Masses 1, 1, 4 and 4 with charges 1, 2, 3 and 3 in a 3D trap, at coupling 0.2

In the 3D continuum (ħ = 1), with no exchange symmetry imposed,
H = p₁²/2 + p₂²/2 + p₃²/8 + p₄²/8 + r₁²/2 + r₂² + 3r₃²/2 + 3r₄²/2 + 0.4/r₁₂ + 0.6/r₁₃ + 0.6/r₁₄ + 1.2/r₂₃ + 1.2/r₂₄ + 1.8/r₃₄.
Bound the lowest energy E.

Final and intermediate bounds are rounded outwards (lower ones down, upper ones up), with their coefficients rounded in the safe direction. Gaps come from the printed bounds.

1. No repulsion. Dropping the positive repulsion leaves independent oscillators, so E ≥ (3/2)(1 + √2 + √3/2 + √3/2) ≥ 6.219.

2. Tangents. By convexity in r², g/r ≥ 3g/(2d) − gr²/(2d³):
d = 2: 0.4/r₁₂ ≥ 0.3 − 0.05r₁₂²/2
d = 1.6: 0.6/r₁₃ ≥ 0.5625 − 0.147r₁₃²/2
d = 1.6: 0.6/r₁₄ ≥ 0.5625 − 0.147r₁₄²/2
d = 1.5: 1.2/r₂₃ ≥ 1.2 − 0.356r₂₃²/2
d = 1.5: 1.2/r₂₄ ≥ 1.2 − 0.356r₂₄²/2
d = 1.3: 1.8/r₃₄ ≥ 2.0769 − 0.820r₃₄²/2
The potential is then at least 5.9019 + Σ Kᵢⱼrᵢ·rⱼ/2, with K = [0.656, 0.05, 0.147, 0.147; 0.05, 1.238, 0.356, 0.356; 0.147, 0.356, 1.677, 0.82; 0.147, 0.356, 0.82, 1.677].

3. A sum of squares. For symmetric B and the mass matrix M, Σ ‖(∇ⱼ + (Br)ⱼ)ψ‖²/(2mⱼ) ≥ 0 says that the kinetic energy plus r·BM⁻¹Br/2 is at least (3/2)Σ Bᵢᵢ/mᵢ. B = [0.8, 0.02, 0.09, 0.09; 0.02, 1.1, 0.19, 0.19; 0.09, 0.19, 2.47, 0.63; 0.09, 0.19, 0.63, 2.47] leaves
K − BM⁻¹B = [0.01155, 0.00345, 0.00145, 0.00145; 0.00345, 0.00955, −0.00205, −0.00205; 0.00145, −0.00205, 0.00835, −0.00225; 0.00145, −0.00205, −0.00225, 0.00835],
which is diagonally dominant, hence nonnegative. Dropping it, E ≥ 5.9019 + (3/2)(0.8 + 1.1 + 2.47/4 + 2.47/4) ≥ 10.604.

4. A Gaussian trial state. In exp(−r·Cr/20), ⟨pᵢ²⟩ = 0.15Cᵢᵢ, and each Cartesian component has the covariance 5C⁻¹. A component of rᵢⱼ has the variance σ² = 5(C⁻¹ᵢᵢ + C⁻¹ⱼⱼ − 2C⁻¹ᵢⱼ), and ⟨1/rᵢⱼ⟩ = √(2/π)/σ. Take C = [8, 0, 1, 1; 0, 10, 2, 2; 1, 2, 23, 7; 1, 2, 7, 23], whose leading minors are 8, 80, 1798, 37056, with C⁻¹ = [4672, 64, −160, −160; 64, 3808, −256, −256; −160, −256, 1798, −518; −160, −256, −518, 1798]/37056.
Kinetic energy: 0.075(8 + 10 + 23/4 + 23/4) = 2.2125
Trap: (15/2)(4672 + 2·3808 + 3·1798 + 3·1798)/37056 ≤ 4.6705
Repulsion: √(14822.4/π)·(0.4/√8352 + 0.6/√6790 + 0.6/√6790 + 1.2/√6118 + 1.2/√6118 + 1.8/√4632) ≤ 5.2253
So E ≤ 2.2125 + 4.6705 + 5.2253 ≤ 12.109.

Result: 10.604 ≤ E ≤ 12.109. The gap is 25.6% of the trial energy's rise above step 1, 5.89.

Second case. With no exchange symmetry imposed,
H = p₁²/2 + p₂²/2 + p₃²/8 + p₄²/8 + r₁²/2 + r₂² + 3r₃²/2 + 3r₄²/2 + 1/r₁₂ + 1.5/r₁₃ + 1.5/r₁₄ + 3/r₂₃ + 3/r₂₄ + 4.5/r₃₄.

1. No repulsion. Dropping the positive repulsion leaves independent oscillators, so E ≥ (3/2)(1 + √2 + √3/2 + √3/2) ≥ 6.21.

2. Tangents. By convexity in r², g/r ≥ 3g/(2d) − gr²/(2d³):
d = 2: 1/r₁₂ ≥ 0.75 − 0.125r₁₂²/2
d = 2: 1.5/r₁₃ ≥ 1.125 − 0.188r₁₃²/2
d = 2: 1.5/r₁₄ ≥ 1.125 − 0.188r₁₄²/2
d = 1.8: 3/r₂₃ ≥ 2.5 − 0.515r₂₃²/2
d = 1.8: 3/r₂₄ ≥ 2.5 − 0.515r₂₄²/2
d = 1.7: 4.5/r₃₄ ≥ 3.970 − 0.916r₃₄²/2
The potential is then at least 11.97 + Σ Kᵢⱼrᵢ·rⱼ/2, with K = [0.499, 0.125, 0.188, 0.188; 0.125, 0.845, 0.515, 0.515; 0.188, 0.515, 1.381, 0.916; 0.188, 0.515, 0.916, 1.381].

3. A sum of squares. B = [0.69, 0.07, 0.12, 0.12; 0.07, 0.88, 0.32, 0.32; 0.12, 0.32, 2.1, 0.76; 0.12, 0.32, 0.76, 2.1] leaves
K − BM⁻¹B = [0.0108, −0.0041, −0.003, −0.003; −0.0041, 0.0145, −0.0038, −0.0038; −0.003, −0.0038, 0.0173, 0.0012; −0.003, −0.0038, 0.0012, 0.0173],
which is diagonally dominant, hence nonnegative. Dropping it, E ≥ 11.97 + (3/2)(0.69 + 0.88 + 2.1/4 + 2.1/4) = 15.9.

4. A Gaussian trial state. Take C = [6, 1, 2, 2; 1, 8, 4, 4; 2, 4, 18, 9; 2, 4, 9, 18], whose leading minors are 6, 47, 734, 9405, with C⁻¹ = [1656, −99, −108, −108; −99, 1386, −198, −198; −108, −198, 734, −311; −108, −198, −311, 734]/9405.
Kinetic energy: 0.075(6 + 8 + 18/4 + 18/4) = 1.725
Trap: (15/2)(1656 + 2·1386 + 3·734 + 3·734)/9405 ≤ 7.044
Repulsion: √(3762/π)·(1/√3240 + 1.5/√2606 + 1.5/√2606 + 3/√2516 + 3/√2516 + 4.5/√2090) ≤ 10.188
So E ≤ 1.725 + 7.044 + 10.188 ≤ 18.96.

Result: 15.9 ≤ E ≤ 18.96. The gap is 24.0% of the trial energy's rise above step 1, 12.75.

Third case. With no exchange symmetry imposed,
H = p₁²/2 + p₂²/2 + p₃²/8 + p₄²/8 + r₁²/2 + r₂² + 3r₃²/2 + 3r₄²/2 + 2/r₁₂ + 3/r₁₃ + 3/r₁₄ + 6/r₂₃ + 6/r₂₄ + 9/r₃₄.

1. No repulsion. As in the last case.

2. Tangents. By convexity in r², g/r ≥ 3g/(2d) − gr²/(2d³):
d = 2.4: 2/r₁₂ ≥ 1.25 − 0.145r₁₂²/2
d = 2.2: 3/r₁₃ ≥ 2.045 − 0.282r₁₃²/2
d = 2.2: 3/r₁₄ ≥ 2.045 − 0.282r₁₄²/2
d = 2.2: 6/r₂₃ ≥ 4.090 − 0.564r₂₃²/2
d = 2.2: 6/r₂₄ ≥ 4.090 − 0.564r₂₄²/2
d = 2.1: 9/r₃₄ ≥ 6.428 − 0.972r₃₄²/2
The potential is then at least 19.948 + Σ Kᵢⱼrᵢ·rⱼ/2, with K = [0.291, 0.145, 0.282, 0.282; 0.145, 0.727, 0.564, 0.564; 0.282, 0.564, 1.182, 0.972; 0.282, 0.564, 0.972, 1.182].

3. A sum of squares. B = [0.5, 0.08, 0.22, 0.22; 0.08, 0.8, 0.37, 0.37; 0.22, 0.37, 1.77, 0.89; 0.22, 0.37, 0.89, 1.77] leaves
K − BM⁻¹B = [0.0104, 0.0003, −0.0039, −0.0039; 0.0003, 0.01215, 0.00435, 0.00435; −0.0039, 0.00435, 0.01545, −0.00095; −0.0039, 0.00435, −0.00095, 0.01545],
which is diagonally dominant, hence nonnegative. Dropping it, E ≥ 19.948 + (3/2)(0.5 + 0.8 + 1.77/4 + 1.77/4) ≥ 23.22.

4. A Gaussian trial state. Take C = [5, 1, 2, 2; 1, 7, 5, 5; 2, 5, 15, 10; 2, 5, 10, 15], whose leading minors are 5, 34, 377, 2920, with C⁻¹ = [625, −25, −45, −45; −25, 585, −115, −115; −45, −115, 377, −207; −45, −115, −207, 377]/2920.
Kinetic energy: 0.075(5 + 7 + 15/4 + 15/4) ≤ 1.463
Trap: (15/2)(625 + 2·585 + 3·377 + 3·377)/2920 ≤ 10.421
Repulsion: √(1168/π)·(2/√1260 + 3/√1092 + 3/√1092 + 6/√1192 + 6/√1192 + 9/√1168) ≤ 16.367
So E ≤ 1.463 + 10.421 + 16.367 ≤ 28.26.

Result: 23.22 ≤ E ≤ 28.26. The gap is 22.9% of the trial energy's rise above step 1, 22.05.